The ground-state spin of spins 1 on a rectified pentagonal prism

All 15 sites have spin s = 1. H = Σ J Sᵢ·Sⱼ over 30 bonds:
J = 1 on the path 1–2–…–15, 1–3, 1–7, 1–15, 2–5, 2–6, 3–12, 4–10, 4–12, 5–10, 6–8, 7–15, 8–14, 9–11, 9–14, 11–13, 13–15
Without diagonalizing, which total spin from 0 to 15 has the least energy E(S)? M is the total Sᶻ.

Bounds are rounded outwards (lower ones down, upper ones up). Differences and the percentage come from the printed bounds.

Lieb–Mattis fails on the loop 1–2–3–1, with its 3 antiferromagnetic bonds. A best collinear state turns 2, 4, 7, 9, 13 down and frustrates 10 bonds, for an energy −30 + 2×10 = −10 and |M| = 5. Others tie with it at |M| = 1 and 3. A matrix-product state certifies E(0) ≤ −21.716. Any sector with a lower bound above that is out.

Split H − 2M into solvable pieces and their symmetry images, whose minima add up to a lower bound. S(A) sums the spins on the sites A. M′ is a piece's own M:
  0.5 S(1,2,3)² − M′ is least at spin 0: 0.5×0 − 1×0 = 0 [10 images]
The pieces' fields total 2×1 = 2 on every site. Subtract the squares' s(s+1) terms, 30. The sum is −30, so at M = S, E(S) ≥ −30 + 2S. That reaches −21.716 at S ≈ 4.14, and excludes S ≥ 5.

A moment bound minimizes ⟨H⟩ requiring only ⟨O†O⟩ ≥ 0 for spin polynomials O of a given degree (at degree 3, scalars and vectors on connected sites), and that S² acts as S(S+1) in the moments used. Optimality adds two facts about a sector's lowest state: ⟨[H, Sᵢ·Sⱼ×Sₖ]⟩ = 0, and ⟨[O, [H, O]]⟩ ≥ 0 for O = Σ c Sᵢ·Sⱼ. Certified bounds on E(S) (costs are for S = 0), with a dash where one wasn't run:
S | multiplets | degree 1 (10 moments, <0.1 s) ≥ | degree 2 (339, 0.3 s) ≥ | + optimality (339, 0.4 s) ≥ | + degree 3 (2066, 7 s) ≥ | trial ≤
0 | 83,097 | −30.001 | −23.382 | −23.038 | −22.377 | −21.716
1 | 227,475 | −29.601 | −23.028 | −22.695 | −22.051 | −21.234
2 | 315,420 | −28.801 | −22.256 | −21.941 | −21.323 | –
3 | 334,425 | −27.601 | −21.018 | – | – | –
4 | 295,659 | −26.001 | −19.261 | – | – | –
The spins not listed are already excluded.

Degree 1 removes none; degree 2 removes S = 3 and 4; optimality removes none; degree 3 removes S = 2. E(0) is enclosed to 0.661 (3.0% of 21.716). The bounds don't decide between S = 0 and 1. The trial energy for S = 1 is 0.482 above that for 0, and E(1) is enclosed to 0.817.

Uncertified, symmetrized ⟨Sᵢ·Sⱼ⟩ at S = 0 in the last relaxation (trial state in brackets), for one bond of each symmetry class: −0.76 (−0.74) on 1–2, −0.72 (−0.69) on 1–3.